Is there a gap in a weighted Fredkin chain?

Each site of an infinite chain has the states |u⟩, |d⟩, and H = Σhᵢ, where hᵢ acts on 3 consecutive sites as P₁ + 2P₂ + P₃, with orthogonal projectors on
P₁: |udu⟩ − 3|uud⟩
P₂: |dud⟩ − 3|udd⟩
P₃: the span of |duu⟩, |ddu⟩
Bound Δ, the infimum of the positive spectrum over all finite defects and domain walls between zero-energy states.

All bounds are rounded outwards (lower ones down, upper ones up). The percentage width comes from the printed bounds, as does the percentage after “at least”, which is rounded down.

The moves conserve the count N(d). Up to period 3, the repeating patterns on which no term acts are u and d.

Upper bounds. H maps a finite defect in such patterns only to other shapes and positions of it, and any positive level among these is at least Δ (z is the Bloch phase per step, tried at ±1). A search of hundreds of defects for low levels gave these examples:
- …ddd uuu… cannot move. On it H = 2.
- …ddd u ddd… only hops, in steps of 1. On it 5H = 15 − 3z − 3z⁻¹. At z = 1 this is 9/5.
- …uuu d uuu… only hops, in steps of 1. On it 10H = 20 − 3z − 3z⁻¹. At z = 1 this is 7/5.

On 4 sites, h₁+h₂ splits the strings on which it acts into connected classes:
uuud uudu uduu: [[9,−3,0], [−3,10,−3], [0,−3,11]]/10, characteristic polynomial (x − 1)(100x² − 200x + 81), eigenvalues (10 − √19)/10, 1, (10 + √19)/10
uudd udud: [[27,−9], [−9,3]]/10, eigenvalues 0, 3
uddu duud dudu: [[28,0,−6], [0,19,−3], [−6,−3,3]]/10, characteristic polynomial 50x³ − 250x² + 314x − 33, eigenvalues 0.115, 1.94, 2.94
uddd dudd ddud: [[9,−3,0], [−3,10,−3], [0,−3,6]]/5, characteristic polynomial 25x³ − 125x² + 186x − 81, eigenvalues 0.783, 1.55, 2.66
duuu (and 1 more with this spectrum): 1
dduu: 2

On 5 sites, h₁+h₂+h₃ has these lowest classes:
uuuud uuudu uuduu uduuu: [[9,−3,0,0], [−3,10,−3,0], [0,−3,20,−3], [0,0,−3,11]]/10, characteristic polynomial (x − 1)(50x³ − 200x² + 236x − 81), eigenvalues 0.612, 1, 1.22, 2.17
uuudd uudud uuddu uduud ududu: [[27,−9,0,0,0], [−9,12,0,−3,0], [0,0,37,0,−9], [0,−3,0,20,−3], [0,0,−9,−3,4]]/10, eigenvalues 0.122, 0.726, 2.08, 3.14, …
uuddd ududd uddud duudd dudud: [[27,−9,0,0,0], [−9,21,−6,0,0], [0,−6,30,0,−6], [0,0,0,37,−9], [0,0,−6,−9,5]]/10, eigenvalues 0.137, 1.33, 2.95, 3.61, …
udduu duuud duudu duduu: [[38,0,0,−6], [0,19,−3,0], [0,−3,20,−3], [−6,0,−3,13]]/10, characteristic polynomial 500x⁴ − 4500x³ + 14045x² − 18135x + 8171, eigenvalues 1.06, 1.70, 2.30, 3.94
udddu duddu dduud ddudu: [[28,−6,0,0], [−6,30,0,−6], [0,0,29,−3], [0,−6,−3,13]]/10, characteristic polynomial 250x⁴ − 2500x³ + 8930x² − 13265x + 6666, eigenvalues 1.05, 2.39, 2.95, 3.61
udddd duddd ddudd dddud: [[9,−3,0,0], [−3,10,−3,0], [0,−3,15,−3], [0,0,−3,6]]/5, characteristic polynomial 25x⁴ − 200x³ + 552x² − 621x + 243, eigenvalues 0.954, 1.27, 2.32, 3.45
duuuu (and 1 more with this spectrum): 1

A short certificate, checked exactly, is M = 0.35{h₁,h₂} + 0.26{h₂,h₃} + 0.39{h₃,h₄} + 0.95{h₁,h₃} + 0.05{h₂,h₄} + {h₁,h₄} + ΣᵢΣ_P aᵢ(P) g(P) Pᵢ ≥ 0, where h = Σg(P) P:
projector | g | a₁, a₂, a₃, a₄ | g − Σa
P₁ | 1 | 0.05, 0.3, 0.2, 0.23 | 0.22
P₂ | 2 | 0.48, 0.12, 1.13, 0.05 | 0.22
P₃ | 1 | 0.01, 0.7, 0.05, 0.02 | 0.22
The anticommutators have total weight 1 at each distance up to 3, as in H², and farther terms commute and have products ≥ 0. So the translates of M add up to at most H² − 0.22H, and Δ ≥ 0.22.

Lower bounds. Let εₘ be the least nonzero level of m consecutive terms with open ends. Terms more than 2 apart commute, so their products are ≥ 0, and ‖h‖ ≤ 2. Squaring the block and adding its translates, as Knabe did, then gives Δ ≥ (mεₘ − 2² × 2)/(m − 2), which no length below makes positive. More flexibly, a semidefinite program makes Σᵢⱼhᵢhⱼ/(m − |i − j|) − γΣhᵢ/m + Y⊗1 − 1⊗Y ≥ 0 on the block, where Y acts on the excited states of m − 1 terms, within each class of strings that they connect. Over all translates Y cancels and only distant products are missing, so H² ≥ γH and Δ ≥ γ.
m | largest matrix | εₘ ≥ | in the class of | unknowns in Y | γ | seconds
3 | 5 | 0.1224 | uuudd | 22 | fails (≈ −0.30) | 0.03
4 | 9 | 0.1433 | uuuddd | 74 | 0.383 | 0.1
5 | 14 | 0.2410 | uuuuddd | 230 | 0.523 | 0.2
6 | 28 | 0.2633 | uuuudddd | 762 | 0.622 | 0.6
7 | 48 | 0.3595 | uuuuudddd | 2576 | 0.765 | 6
8 | 90 | 0.3818 | uuuuuddddd | – | not run | 0.1
9 | 165 | 0.4780 | uuuuuuddddd | – | not run | 0.3

What mattered at m = 6. Each version of that inequality is limited by a worst block state (uncertified), whose products at distance 0, 1, … add up to about the best γ, in units of its energy. With Y = 0 it has 2, 17, 28, 35, 14, 4% of its energy on successive terms, whereas Y forces equal shares.
version | % of its energy in the leading parts of h | products by distance | γ
Y = 0 | P₃: 67, P₂: 22, P₁: 11 | 1.2164, −0.4309, −1.2340, 0.4822, 0.0099, 0.0020 | 0.0455
no products beyond distance 2 | P₃: 71, P₂: 19, P₁: 10 | 1.193, −0.537, −0.956 | none
full | P₃: 64, P₂: 24, P₁: 12 | 1.240, −0.510, −0.992, 0.686, 0.107, 0.093 | 0.622

So 0.765 ≤ Δ ≤ 7/5, a width of 45% of the upper bound. The level ε₉ ≤ 0.4781, with 1, 10, 15, 14, 11, 14, 11, 11, 13% of its energy on successive terms, lies at least 37% below Δ: the ends put it inside the bulk gap.